Critical couplings of the well e^(−r) − e^(−4r), from Birman–Schwinger traces

In the continuum in three dimensions, H = −∇² − g v(r) (ħ = 1, mass ½), with v(r) = e^(−r) − e^(−4r). Bound states with ℓ = 0 appear at couplings g₁ < g₂ < …. Bound the first two from the sums Tₙ = Σⱼ gⱼ⁻ⁿ, then repeat for v multiplied by e^(−r) and for v multiplied by r.

Bounds are rounded outwards (lower ones down, upper ones up). Percentages come from the printed numbers.

At zero energy the reduced radial function obeys f″ = −g v f. Starting from f(∞) = 1, it is regular when the Jost function D(g) = f(0) vanishes. In f = Σ(−g)ⁿfₙ, with f₀ = 1, each fₙ₊₁ is v fₙ integrated twice from infinity. With D = Σ(−g)ⁿdₙ:

v f₀ = e^(−r) − e^(−4r)
f₁ = e^(−r) − e^(−4r)/16
d₁ = 1 − 1/16 = 15/16 = 0.9375
v f₁ = e^(−2r) − 17e^(−5r)/16 + e^(−8r)/16
f₂ = e^(−2r)/4 − 17e^(−5r)/400 + e^(−8r)/1024
d₂ = 1/4 − 17/400 + 1/1024 = 5337/25600 ≈ 0.2084766
v f₂ = e^(−3r)/4 − 117e^(−6r)/400 + 1113e^(−9r)/25600 − e^(−12r)/1024
f₃ = e^(−3r)/36 − 13e^(−6r)/1600 + 371e^(−9r)/691200 − e^(−12r)/147456
d₃ = 1/36 − 13/1600 + 371/691200 − 1/147456 = 44641/2211840 ≈ 0.02018274
d₄ ≈ 0.001086829, d₅ ≈ 0.00003719324

Decimals are shown rounded, and later steps use unrounded values. D is the determinant Π(1 − g/gⱼ) of a positive kernel, so T₁ = d₁, T₂ = d₁T₁ − 2d₂, and so on by Newton's identities:

T₂ = 225/256 − 5337/12800 = 5913/12800 ≈ 0.46195313
T₃ = 17739/40960 − 16011/81920 + 44641/737280 = 54961/184320 ≈ 0.29818251
T₄ ≈ 0.27954610 − 0.096306400 + 0.018921322 − 0.0043473167 ≈ 0.19781371
T₅ ≈ 0.13177683

Positivity means Tₙ^(−1/n) < g₁ < Tₙ₋₁/Tₙ. By Bonferroni's inequalities, the first zero of D cut off at order n is a lower bound for odd n and an upper one for even n. A validated node count gives 1.4998502 < g₁ < 1.4998503, and brackets give each printed bound's relative error, from the middle of that interval.

n | Tₙ^(−1/n) | Tₙ₋₁/Tₙ | zero at order n
1 | 1.06 (29%) | none | 1.06 (29%)
2 | 1.471 (1.9%) | 2.03 (35%) | 1.74 (16%)
3 | 1.4968 (0.20%) | 1.550 (3.3%) | 1.488 (0.79%)
4 | 1.49946 (0.026%) | 1.5074 (0.50%) | 1.50048 (0.042%)
5 | 1.499795 (0.0037%) | 1.5012 (0.090%) | 1.499827 (0.0016%)

Four traces also define a 2×2 Ritz problem, (T₁ − gT₂)(T₃ − gT₄) = (T₂ − gT₃)², or g² − 19.33017g + 26.80283 = 0. Its roots G₁ ≈ 1.50353 and G₂ ≈ 17.827 give g₁ ≤ 1.5036, 2.0 times closer than T₃/T₄, and g₂ ≤ 17.83. Taking G₂⁻⁴ ≈ 9.90×10⁻⁶ out of T₄ raises that trace's bound from 1.499463 to g₁ ≥ 1.499482, which removes 4.9% of its error. Taking G₁⁻² ≈ 0.44236 out of T₂ gives g₂ ≥ 7.14, which is 15% below the node count's g₂ ≈ 8.4236.

For v multiplied by e^(−r):
v f₀ = e^(−2r) − e^(−5r)
f₁ = e^(−2r)/4 − e^(−5r)/25
d₁ = 1/4 − 1/25 = 21/100 = 0.21
v f₁ = e^(−4r)/4 − 29e^(−7r)/100 + e^(−10r)/25
f₂ = e^(−4r)/64 − 29e^(−7r)/4900 + e^(−10r)/2500
d₂ = 1/64 − 29/4900 + 1/2500 = 19809/1960000 ≈ 0.01010663
v f₂ = e^(−6r)/64 − 1689e^(−9r)/78400 + 387e^(−12r)/61250 − e^(−15r)/2500
f₃ = e^(−6r)/2304 − 563e^(−9r)/2116800 + 43e^(−12r)/980000 − e^(−15r)/562500
d₃ = 1/2304 − 563/2116800 + 43/980000 − 1/562500 = 158881/756000000 ≈ 0.0002101601
d₄ ≈ 2.423909×10⁻⁶
T₂ = 441/10000 − 19809/980000 = 23409/980000 ≈ 0.02388673
T₃ = 70227/14000000 − 59427/28000000 + 158881/252000000 = 222031/63000000 ≈ 0.003524302
T₄ ≈ 0.00074010333 − 0.00024141445 + 0.00004413361 − 9.69563×10⁻⁶ ≈ 0.0005331269
Then g² − 88.45952g + 539.9677 = 0, so 6.5810 ≤ g₁ ≤ 6.596 and, from T₂, 33.3 ≤ g₂ ≤ 81.9.

For v multiplied by r:
v f₀ = r e^(−r) − r e^(−4r)
f₁ = (2 + r)e^(−r) − (1/32 + r/16)e^(−4r)
d₁ = 2 − 1/32 = 63/32 = 1.96875
v f₁ = (2r + r²)e^(−2r) − (65r/32 + 17r²/16)e^(−5r) + (r/32 + r²/16)e^(−8r)
f₂ = (7/8 + r + r²/4)e^(−2r) − (427/10000 + 461r/4000 + 17r²/400)e^(−5r) + (7/32768 + r/1024 + r²/1024)e^(−8r)
d₂ = 7/8 − 427/10000 + 7/32768 = 17049879/20480000 ≈ 0.8325136
d₃ ≈ 0.1492581, d₄ ≈ 0.01470897
T₂ = 3969/1024 − 17049879/10240000 = 22640121/10240000 ≈ 2.210949
T₃ ≈ 4.3528065 − 1.6390112 + 0.4477744 ≈ 3.161570
T₄ ≈ 6.224340 − 1.840645 + 0.2938519 − 0.05883586 ≈ 4.618711
Then g² − 9.726595g + 6.179291 = 0, so 0.682139 ≤ g₁ ≤ 0.6834 and, from T₂, 3.80 ≤ g₂ ≤ 9.05.

In these two cases node counts give g₁ ≈ 6.5824 and 0.682233, and g₂ ≈ 39.093 and 4.4205, so g₂/g₁ goes from 5.62 to 5.94 and 6.48. Bargmann's 1/T₁ now falls short of g₁ by 28% and 26%, and T₂^(−1/2) by 1.7% and 1.4%.